Three lower bounds compared for a particle on the 3-sphere

(a) A particle on the unit 3-sphere has H = −∇² + V with V = −(1/2) cos²θ + (1/4) cos³θ (ħ²/2m = 1), where θ is the angle from a pole. E₀ is its lowest energy. Bound E₀ by a solvable potential, by a factorization and by Temple's inequality.
(b) As in (a), with V = −cos²θ + (1/4) cos³θ.

Bounds are rounded outwards (lower ones down, upper ones up), and energy variances are rounded up. Gaps, percentages and ratios of misses come from the rounded numbers as printed.

(a) The ground state has no node, so work among functions of θ alone. Here ∇²ψ = ψ″ + 2ψ′ cot θ, with weight sin²θ. With c = cos θ ∈ [−1, 1], V = c³/4 − c²/2.

Without V, level n is n(n + 2). Since
  V + 3/4 = c³/4 − c²/2 + 3/4 = (c + 1)[(1/4)(c − 3/2)² + 3/16] ≥ 0
min–max gives E₀ ≥ −3/4.

For real W(θ), integrating ‖ψ′ + Wψ‖² by parts gives H = A†A + U, with A = d/dθ + W and U = V + div W − W², where div W = W′ + 2W cot θ. As A†A ≥ 0, E₀ ≥ inf U, and a number lies under U if the difference can be written with no negative term. With W = ac sin θ, U = a²c⁴ + c³/4 + (−a² + 4a − 1/2)c² − a, and inf U is largest near a = 0.187. For W = (3c/16) sin θ,
  div W = 3c²/4 − 3/16 and W² = 9c²/256 − 9c⁴/256
  U = 9c⁴/256 + c³/4 + 55c²/256 − 3/16
  U + 3/16 = 9c⁴/256 + c³/4 + 55c²/256 = c²(c + 1)(9c/256 + 55/256) ≥ 0
so E₀ ≥ −3/16 = −0.1875.

Let E₁ be the next level in this sector. Without V, level n is n(n + 2). Since
  V + 3/4 = c³/4 − c²/2 + 3/4 = (c + 1)[(1/4)(c − 3/2)² + 3/16] ≥ 0
min–max gives E₁ ≥ 3 − 3/4 = 9/4. If E₁ ≥ ρ, then (H − E₀)(H − ρ) ≥ 0, so a state of mean energy η < ρ and variance σ² gives Temple's bounds η − σ²/(ρ − η) ≤ E₀ ≤ η.

For ψ = 1 − c/15 + c²/15, Hψ = c⁵/60 − c⁴/20 + 17c³/60 + c²/30 − c/5 − 2/15. Averaging over the normalized measure, ⟨cⁿ⁺²⟩/⟨cⁿ⟩ = (n + 1)/(n + 4) and odd moments vanish, so ⟨c²⟩ = 1/4, ⟨c⁴⟩ = 1/8, ⟨c⁶⟩ = 5/64, ⟨c⁸⟩ = 7/128 and ⟨c¹⁰⟩ = 21/512. Then
  ‖ψ‖² = ⟨c⁴/225 − 2c³/225 + 31c²/225 − 2c/15 + 1⟩ = 1/1800 + 31/900 + 1 = 207/200
  (ψ, Hψ) = ⟨c⁷/900 − c⁶/225 + 7c⁵/180 − c⁴/15 + 241c³/900 + 17c²/450 − 43c/225 − 2/15⟩ = −1/2880 − 1/120 + 17/1800 − 2/15 = −1909/14400
  ‖Hψ‖² = ⟨c¹⁰/3600 − c⁹/600 + 43c⁸/3600 − 49c⁷/1800 + 253c⁶/3600 + 31c⁵/900 − 89c⁴/900 − 4c³/45 + 7c²/225 + 4c/75 + 4/225⟩ = 7/614400 + 301/460800 + 253/46080 − 89/7200 + 7/900 + 4/225 = 7133/368640
so η = (−1909/14400)/(207/200) = −83/648 and σ² = (7133/368640)/(207/200) − (83/648)² < 0.00229. Thus E₀ ≥ −83/648 − 0.00229/(9/4 + 83/648) > −0.12905.

So −0.12905 ≤ E₀ ≤ −0.12808, a gap of 0.16% of the zero-point energy (0.622). Numerically (uncertified) E₀ ≈ −0.128492. On the same scale the lower bounds −0.75000, −0.18750 and −0.12905 miss it by 100%, 9.5% and 0.090%, and the upper by 0.066%. Here Temple's inequality comes 0.059008/0.000558 ≈ 106 times closer than the factorization.

(b) With c = cos θ ∈ [−1, 1], V = c³/4 − c².

Without V, level n is n(n + 2). Since
  V + 5/4 = c³/4 − c² + 5/4 = (c + 1)[(1 − c)(1 − c/4) + 1/4] ≥ 0
min–max gives E₀ ≥ −5/4.

With W = ac sin θ, U = a²c⁴ + c³/4 + (−a² + 4a − 1)c² − a, and inf U is largest near a = 0.313. For W = (5c/16) sin θ,
  div W = 5c²/4 − 5/16 and W² = 25c²/256 − 25c⁴/256
  U = 25c⁴/256 + c³/4 + 39c²/256 − 5/16
  U + 5/16 = 25c⁴/256 + c³/4 + 39c²/256 = c²(c + 1)(25c/256 + 39/256) ≥ 0
so E₀ ≥ −5/16 > −0.313.

Without V, level n is n(n + 2). Since
  V + 5/4 = c³/4 − c² + 5/4 = (c + 1)[(1 − c)(1 − c/4) + 1/4] ≥ 0
min–max gives E₁ ≥ 3 − 5/4 = 7/4.

For ψ = 1, Hψ = c³/4 − c². Averaging over the normalized measure, ⟨cⁿ⁺²⟩/⟨cⁿ⟩ = (n + 1)/(n + 4) and odd moments vanish, so ⟨c²⟩ = 1/4, ⟨c⁴⟩ = 1/8 and ⟨c⁶⟩ = 5/64. Then
  (ψ, Hψ) = ⟨c³/4 − c²⟩ = −1/4
  ‖Hψ‖² = ⟨c⁶/16 − c⁵/2 + c⁴⟩ = 5/1024 + 1/8 = 133/1024
so η = −1/4 and σ² = 133/1024 − (1/4)² = 69/1024. Thus E₀ ≥ −1/4 − (69/1024)/(7/4 + 1/4) = −581/2048 > −0.284.

So −0.284 ≤ E₀ ≤ −0.250, a gap of 3.4% of the zero-point energy (0.990). Numerically (uncertified) E₀ ≈ −0.2597. On the same scale the lower bounds −1.250, −0.313 and −0.284 miss it by 100%, 5.4% and 2.5%, and the upper by 0.98%. Here Temple's inequality comes 0.0533/0.0243 ≈ 2.2 times closer than the factorization.